Three-index conditions on a few orbitals: 1,4-dioxin (C₄H₄O₂), (10e, 9o)

The model geometry is planar D2h, with these bond lengths in Å: C1–C2, C3–C4 1.32; C1–O2, C2–O1, C3–O1, C4–O2 1.39; C1–H1, C2–H2, C3–H3, C4–H4 1.08. Angles: C3–O1–C2 112°, H2–C2–O1 112°. H is the Coulomb Hamiltonian of 10 electrons in the 9 natural orbitals of a ¹Ag CASSCF/def2-SVP solution, with 17 inner orbitals (5 ag, 3 b₃g, 5 b₁u, 3 b₂u, 1 b₃u) kept full. This finite model is defined by its integrals in double precision, and its lower bounds say nothing about the continuum.

Orbitals (D2h labels; main atomic weights):
1 (b₂g): π(C–O); O 2p 89%, C 2p 11%
2 (ag): σ(C–C); C 2p 69%, C 2s 26%
3 (b₂u): σ(C–C); C 2p 68%, C 2s 30%
4 (b₃u): mixed π; C 2p 94%
5 (b₁g): π(C–C); C 2p 100%
6 (au): π*(C–C); C 2p 100%
7 (b₂g): π*(C–C, C–O); C 2p 88%, O 2p 11%
8 (b₃g): σ*(C–C); C 2s 55%, C 2p 42%
9 (b₁u): σ*(C–C); C 2s 52%, C 2p 42%

The determinant Φ with occupations |222220000⟩ lies at −303.2079 hartree. E is H's lowest singlet eigenvalue, in millihartree (mEh) from there, and −E will be called the correlation energy. On which orbitals must T1 and T2′ be imposed to mend the DQG lower bound?

Energy bounds are rounded outwards (lower ones down, upper ones up). The gaps and percentages that follow come from the printed numbers.

⟨H⟩ is linear in the one- and two-electron density matrices (the moments), so its minimum under conditions that every state obeys is a lower bound, here certified in interval arithmetic. The minimizing moments are called the optimum. With annihilators a, occupations n = a†a and their total N, ⟨B†B⟩ ≥ 0 for any linear combination B of monomials aa (D), a†a† (Q) or a†a (G). For aaa (T1) or a†aa (T2), the three-electron terms cancel in ⟨B†B + BB†⟩ ≥ 0. T2′ is ⟨B†B + CC†⟩ ≥ 0, where C is of type a†aa and B adds single annihilators to it. The moments are spin-invariant, and obey the sum rules ⟨X(N − 10)⟩ = ⟨XS_z⟩ = 0 for X = 1 or a†a.

Full CI (714 ¹Ag functions) gives a state Ψ with the leading weights |222220000⟩ 0.918, |222111100⟩ 0.027, |222202000⟩ 0.0091, |222022000⟩ 0.0078, |222020200⟩ 0.0060, |222200200⟩ 0.0047 and occupations 1.999, 1.984, 1.984, 1.933, 1.933, 0.074, 0.061, 0.017, 0.016. Ψ proves E ≤ −110.3741 and is numerically exact, so a lower bound's gap to that is its own slack. DQG gives E ≥ −114.76 in 0.2 s, a gap of 4.3859 mEh, or 4.0% of the correlation energy.

Restricted to k orbitals, T1 and T2′ are matrices with one row for each operator, or k(2k² − k + 1) spin-adapted rows. The DQG optimum, with (uncertified) occupations 1.998, 1.983, 1.982, 1.928, 1.927, 0.083, 0.064, 0.018, 0.017, violates them by over 10⁻⁵ on 3 of the 36 pairs, 27 of the 84 triples and 85 of the 126 quadruples of orbitals. An eigenvalue is the least value of a condition's mean square over B with coefficients of norm 1. Each line below adds the conditions on one of the most violated sets to DQG, or on all sets of a size at once, as separate matrices.
orbitals | rows | lowest eigenvalue | E ≥ | DQG gap closed
{1,7} | 14 | −0.00013 | −114.75 | 0.2%
{1,4} | 14 | −0.00007 | −114.76 | 0%
{3,6,7} | 48 | −0.0026 | −114.76 | 0%
{4,5,8} | 48 | −0.0016 | −114.76 | 0%
{4,5,9} | 48 | −0.0013 | −114.76 | 0%
{4,5,8,9} | 116 | −0.0033 | −114.54 | 5.0%
{2,3,6,7} | 116 | −0.0032 | −114.73 | 0.7%
{3,4,6,7} | 116 | −0.0026 | −114.76 | 0%
{1,3,6,7} | 116 | −0.0026 | −114.72 | 0.9%
all pairs | 504 | – | −114.75 | 0.2%
all triples | 4032 | – | −114.68 | 1.8%

Now grow the best of those quadruples, 4 [mixed π], 5 [π(C–C)] and 8, 9 [σ*(C–C)], by adding each time the orbital that exposes the lowest eigenvalue. With 116 rows on {4,5,8,9} (0.2 s), E ≥ −114.54: 5.0% of the DQG gap is closed.

Adding orbital 1, 2, 3, 6 or 7 would expose an eigenvalue of −0.00019, −0.00036, −0.00021, −0.00009 or −0.00024, so 2 [σ(C–C)] is next. The previous optimum violates T1 on the enlarged set. For B = a₉↑a₈↑a₂↑ (braces are anticommutators), {B†, B} = n₂↑n₈↑n₉↑ + (1−n₂↑)(1−n₈↑)(1−n₉↑) = 1 − n₂↑ − n₈↑ − n₉↑ + n₂↑n₈↑ + n₂↑n₉↑ + n₈↑n₉↑ has the mean 0.00079 in Ψ, but −0.00012 in that optimum. With 230 rows on {2,4,5,8,9} (0.2 s), E ≥ −114.51: 5.7% of the DQG gap is closed.

Adding orbital 1, 3, 6 or 7 would expose an eigenvalue of −0.00025, −0.0018, −0.0020 or −0.0020, so 7 [π*(C–C, C–O)] is next. The previous optimum violates T1 on the enlarged set. Take B₁ = a₉↑a₅↑a₂↑ and B₂ = a₇↑a₅↑a₄↑.
rounded mean of | Ψ | optimum
{B₁†, B₁} = n₂↑n₅↑n₉↑ + (1−n₂↑)(1−n₅↑)(1−n₉↑) = 1 − n₂↑ − n₅↑ − n₉↑ + n₂↑n₅↑ + n₂↑n₉↑ + n₅↑n₉↑ | 0.00372 | 0.00370
{B₂†, B₂} = n₄↑n₅↑n₇↑ + (1−n₄↑)(1−n₅↑)(1−n₇↑) | 0.00100 | −0.00001
{B₁†, B₂} = [n₅↑ + (1−n₅↑)]a†₂↑a†₉↑a₇↑a₄↑ = a†₂↑a†₉↑a₇↑a₄↑ | 0.00037 | 0.00082
The last column's −0.00001 for B₂ is already impossible, and the cross term makes it worse. For B = B₁ − 3B₂, ⟨B†B + BB†⟩ = 0.00370 − 9×0.00001 − 6×0.00082 = −0.00131, against 0.01050 in Ψ.
The previous optimum violates T2′ on the enlarged set. Take B₁ = a†₉↓a₇↑a₅↑ and B₂ = a†₂↓a₅↑a₄↑.
rounded mean of | Ψ | optimum
{B₁†, B₁} = n₅↑n₇↑(1−n₉↓) + (1−n₅↑)(1−n₇↑)n₉↓ = n₉↓ + n₅↑n₇↑ − n₅↑n₉↓ − n₇↑n₉↓ | 0.0166 | 0.0171
{B₂†, B₂} = (1−n₂↓)n₄↑n₅↑ + n₂↓(1−n₄↑)(1−n₅↑) | 0.0049 | 0.0005
{B₁†, B₂} = −[n₅↑ + (1−n₅↑)]a†₂↓a†₇↑a₉↓a₄↑ = −a†₂↓a†₇↑a₉↓a₄↑ | −0.0039 | −0.0046
In the last column the cross term's size exceeds the Cauchy–Schwarz limit √(0.0171×0.0005) = 0.0029. For B = B₁ + 3B₂, ⟨B†B + BB†⟩ = 0.0171 + 9×0.0005 − 6×0.0046 = −0.0060, against 0.0373 in Ψ. With 402 rows on {2,4,5,7,8,9} (0.3 s), E ≥ −114.47: 6.6% of the DQG gap is closed.

Adding orbital 1, 3 or 6 would expose an eigenvalue of −0.00043, −0.0029 or −0.0043, so 6 [π*(C–C)] is next. The previous optimum violates T1 on the enlarged set. For B = a₇↑a₆↑a₅↑, {B†, B} = n₅↑n₆↑n₇↑ + (1−n₅↑)(1−n₆↑)(1−n₇↑) = 1 − n₅↑ − n₆↑ − n₇↑ + n₅↑n₆↑ + n₅↑n₇↑ + n₆↑n₇↑ has the mean 0.0010 in Ψ, but −0.0009 in that optimum.
The previous optimum violates T2′ on the enlarged set. Take B₁ = a†₇↓a₆↑a₄↑, B₂ = a†₆↓a₇↑a₄↑ and B₃ = a†₇↓a₇↑a₅↑.
rounded mean of | Ψ | optimum
{B₁†, B₁} = n₄↑n₆↑(1−n₇↓) + (1−n₄↑)(1−n₆↑)n₇↓ = n₇↓ + n₄↑n₆↑ − n₄↑n₇↓ − n₆↑n₇↓ | 0.0188 | 0.0259
{B₂†, B₂} = n₄↑(1−n₆↓)n₇↑ + (1−n₄↑)n₆↓(1−n₇↑) | 0.0156 | 0.0145
{B₃†, B₃} = n₅↑n₇↑(1−n₇↓) + (1−n₅↑)(1−n₇↑)n₇↓ | 0.0180 | 0.0138
{B₁†, B₂} = −[n₄↑ + (1−n₄↑)]a†₆↑a†₆↓a₇↓a₇↑ = −a†₆↑a†₆↓a₇↓a₇↑ | −0.0137 | −0.0099
{B₁†, B₃} = [(1−n₇↓) + n₇↓]a†₄↑a†₆↑a₇↑a₅↑ = a†₄↑a†₆↑a₇↑a₅↑ | 0.0172 | 0.0179
{B₂†, B₃} = −[n₇↑ + (1−n₇↑)]a†₄↑a†₇↓a₆↓a₅↑ = −a†₄↑a†₇↓a₆↓a₅↑ | −0.0139 | −0.0137
For B = B₁ − B₂ − 2B₃, the last column gives ⟨B†B + BB†⟩ = 0.0259 + 0.0145 + 4×0.0138 + 2×0.0099 − 4×0.0179 − 4×0.0137 = −0.0110, against 0.0094 in Ψ. With 644 rows on {2,4,5,6,7,8,9} (0.5 s), E ≥ −113.96: 18% of the DQG gap is closed.

Adding orbital 1 or 3 would expose an eigenvalue of −0.0014 or −0.0034, so 3 [σ(C–C)] is next. The previous optimum violates T1 on the enlarged set. Take B₁ = a₉↑a₆↑a₂↑ and B₂ = a₈↑a₆↑a₃↑.
rounded mean of | Ψ | optimum
{B₁†, B₁} = n₂↑n₆↑n₉↑ + (1−n₂↑)(1−n₆↑)(1−n₉↑) = 1 − n₂↑ − n₆↑ − n₉↑ + n₂↑n₆↑ + n₂↑n₉↑ + n₆↑n₉↑ | 0.00364 | 0.00444
{B₂†, B₂} = n₃↑n₆↑n₈↑ + (1−n₃↑)(1−n₆↑)(1−n₈↑) | 0.00363 | 0.00184
{B₁†, B₂} = [n₆↑ + (1−n₆↑)]a†₂↑a†₉↑a₈↑a₃↑ = a†₂↑a†₉↑a₈↑a₃↑ | −0.00325 | −0.00337
In the last column the cross term's size exceeds the Cauchy–Schwarz limit √(0.00444×0.00184) = 0.00286. For B = B₁ + 2B₂, ⟨B†B + BB†⟩ = 0.00444 + 4×0.00184 − 4×0.00337 = −0.00168, against 0.00516 in Ψ.
The previous optimum violates T2′ on the enlarged set. Take B₁ = a†₃↓a₆↑a₃↑, B₂ = a†₅↓a₉↑a₂↑ and B₃ = a†₅↓a₈↑a₃↑, with {B₁†, B₂} = 0.
rounded mean of | Ψ | optimum
{B₁†, B₁} = n₃↑(1−n₃↓)n₆↑ + (1−n₃↑)n₃↓(1−n₆↑) = n₃↓ − n₃↑n₃↓ + n₃↑n₆↑ − n₃↓n₆↑ | 0.00724 | 0.00670
{B₂†, B₂} = n₂↑(1−n₅↓)n₉↑ + (1−n₂↑)n₅↓(1−n₉↑) | 0.00388 | 0.00416
{B₃†, B₃} = n₃↑(1−n₅↓)n₈↑ + (1−n₃↑)n₅↓(1−n₈↑) | 0.00392 | 0.00262
{B₁†, B₃} = −[n₃↑ + (1−n₃↑)]a†₅↓a†₆↑a₈↑a₃↓ = −a†₅↓a†₆↑a₈↑a₃↓ | 0.00088 | 0.00170
{B₂†, B₃} = [(1−n₅↓) + n₅↓]a†₂↑a†₉↑a₈↑a₃↑ = a†₂↑a†₉↑a₈↑a₃↑ | −0.00325 | −0.00337
For B = B₁ − 2B₂ − 3B₃, the last column gives ⟨B†B + BB†⟩ = 0.00670 + 4×0.00416 + 9×0.00262 − 6×0.00170 − 12×0.00337 = −0.00372, against 0.01376 in Ψ. With 968 rows on {2,3,4,5,6,7,8,9} (0.9 s), E ≥ −111.337: 78% of the DQG gap is closed.

Orbital 1 [π(C–O)] comes last. With 1,386 rows on {1,2,3,4,5,6,7,8,9} (1.6 s), E ≥ −110.4497: 98% of the DQG gap is closed, and 0.0756 mEh (0.068% of the correlation energy) is left.

Leaving one orbital out loses part of the full gain, from DQG to T1 and T2′ on all orbitals:
orbital | occupation in Ψ | E ≥ | share of the full gain lost
1 [π(C–O)] | 1.999 | −111.337 | 21%
2 [σ(C–C)] | 1.984 | −113.59 | 73%
3 [σ(C–C)] | 1.984 | −113.58 | 73%
4 [mixed π] | 1.933 | −112.60 | 50%
5 [π(C–C)] | 1.933 | −112.60 | 50%
6 [π*(C–C)] | 0.074 | −112.55 | 49%
7 [π*(C–C, C–O)] | 0.061 | −112.61 | 50%
8 [σ*(C–C)] | 0.017 | −113.82 | 78%
9 [σ*(C–C)] | 0.016 | −113.80 | 78%

So 8 of the 9 orbitals, with 70% of the rows, bring 79% of what all 9 gain.